Magnetization steps of spins 1 on a wheel of 10 with spokes to alternate sites

All 11 sites have spin s = 1. H = Σ J Sᵢ·Sⱼ over 15 bonds:
J = 2 on 1–2, 1–10, 2–3, 3–4, 4–5, 5–6, 6–7, 7–8, 8–9, 9–10
J = 1 on 1–11, 3–11, 5–11, 7–11, 9–11
Bound the lowest energy E(S) of each total spin. With M the total Sᶻ, which M are provably the ground state's in H − hM?

Bounds on E(S) are rounded outwards (lower ones down, upper ones up), and the largest ε is rounded up. Gaps, steps and percentages come from the printed numbers.

The polarized state has E(11) = 10×2 + 5×1 = 25. A magnon Σ uᵢS⁻ᵢ lowers this by ε if εuᵢ = Σⱼ J sⱼ(uᵢ − uⱼ). Here Σⱼ J sⱼ is 5 on {1,3,5,7,9,11} and 4 on {2,4,6,8,10}, which leads to ε(ε² − 14ε + 44)(ε⁴ − 18ε³ + 109ε² − 252ε + 176)² = 0. The largest ε is the top root of ε² − 14ε + 44, just under 9.2361. With each spin split into 2s spins 1/2, magnons are bosons whose hard cores and SᶻSᶻ repulsion (J > 0) only raise the energy, so E(11 − k) ≥ 25 − 9.2361k, and ε is the saturation field.

For S = 4, split H − 5M into solvable pieces, whose minima add up to a lower bound. S(A) sums the spins on the sites A, and a ⊗ b → c gives the sizes of two spins and of their sum. M′ is a piece's own M:
  S₁·S₂ − M′ is least at 1 ⊗ 1 → 0: −2 − 1×0 = −2; likewise S₁·S₁₀, S₂·S₃, S₃·S₄, S₄·S₅, S₅·S₆, S₆·S₇, S₇·S₈, S₈·S₉ and S₉·S₁₀
  0.5 S₁·S(2,10) − M′ is least at 1 ⊗ 2 → 1: 0.5×(−3) − 1×1 = −2.5; likewise S₃·S(2,4), S₅·S(4,6), S₇·S(6,8) and S₉·S(8,10)
  0.5 S(1,3)·S(2,11) − M′ is least at 2 ⊗ 2 → 1: 0.5×(−5) − 1×1 = −3.5; likewise S(1,9)·S(10,11), S(3,5)·S(4,11), S(5,7)·S(6,11) and S(7,9)·S(8,11)
Bonds in several pieces get their full J: 1 + 2×0.5 = 2 on 1–2; 2×0.5 = 1 on 1–11 (and bonds equivalent by symmetry). The pieces' fields total 5×1 = 5 on every site. The sum is −10×2 − 5×2.5 − 5×3.5 = −50, so at M = S, E(S) ≥ −50 + 5S.

A moment bound minimizes ⟨H⟩ requiring only ⟨O†O⟩ ≥ 0 for spin polynomials O of a given degree (at degree 3, scalars and vectors on connected sites), and that S² acts as S(S+1) in the moments used. From degree 2 it also uses two facts about a sector's lowest state: ⟨[H, Sᵢ·Sⱼ×Sₖ]⟩ = 0, and ⟨[O, [H, O]]⟩ ≥ 0 for O = Σ c Sᵢ·Sⱼ. At S = 4 the sizes are 9 (<0.1 s), 189 (0.2 s) and 678 (0.7 s) moments. Certified bounds on E(S), with the pieces retuned for each S:
S | multiplets | magnons ≥ | pieces ≥ | degree 1 ≥ | degree 2 ≥ | degree 3 ≥ | trial ≤
10 | 10 | 15.763 | 15.526 | −5.163 | 15.344 | 15.763 | 15.764
9 | 55 | 6.527 | 6.052 | −13.483 | 6.541 | 7.093 | 7.177
8 | 209 | −2.709 | −2.858 | −20.964 | −1.416 | −0.824 | −0.689
7 | 605 | −11.945 | −11.250 | −27.609 | −8.525 | −7.931 | −7.765
6 | 1397 | −21.181 | −18.750 | −33.419 | −14.782 | −14.213 | −14.029
5 | 2640 | −30.417 | −25.000 | −38.396 | −20.178 | −19.662 | −19.476
4 | 4125 | −39.653 | −30.000 | −42.542 | −24.702 | −24.264 | −24.089
3 | 5313 | −48.889 | −35.000 | −45.858 | −28.340 | −27.991 | −27.838
2 | 5500 | −58.125 | −35.000 | −48.344 | −31.063 | −30.807 | −30.688
1 | 4213 | −67.361 | −35.000 | −50.001 | −32.820 | −32.649 | −32.615
0 | 1585 | −76.598 | −35.000 | −44.686 | −30.717 | −30.272 | −29.866

Relative to the spectrum's width, about 25 + 32.615 = 57.615, the worst gaps to the trial energies are 81% for magnons (at S = 0), 12% for pieces (at S = 3), 36% for degree 1 (at S = 10), 1.5% for degree 2 (at S = 0) and 0.70% for degree 3 (at S = 0).

M = S is lowest wherever its trial energy − hS is below the lower bound − hS′ of every other spin S′. That proves these steps below saturation:
  M = 1 between h = 0 and −30.807 + 32.615 = 1.808
  M = 2 between h = −30.688 + 32.649 = 1.961 and −27.991 + 30.688 = 2.697
  M = 3 between h = −27.838 + 30.807 = 2.969 and −24.264 + 27.838 = 3.574
  M = 4 between h = −24.089 + 27.991 = 3.902 and −19.662 + 24.089 = 4.427
  M = 5 between h = −19.476 + 24.264 = 4.788 and −14.213 + 19.476 = 5.263
  M = 6 between h = −14.029 + 19.662 = 5.633 and −7.931 + 14.029 = 6.098
  M = 7 between h = −7.765 + 14.213 = 6.448 and −0.824 + 7.765 = 6.941
  M = 8 between h = −0.689 + 7.931 = 7.242 and 7.093 + 0.689 = 7.782
  M = 9 between h = 7.177 + 0.824 = 8.001 and 15.763 − 7.177 = 8.586
  M = 10 between h = 15.764 − 7.093 = 8.671 and 25 − 15.764 = 9.236
The widest of these, at 1/11 of the full M, spans 20% of the saturation field. With the upper and lower bounds swapped, the same test shows that S = 0 is never lowest at any h ≥ 0. The graph is bipartite, so Lieb–Mattis gives S = 1 at h = 0 without any numerics.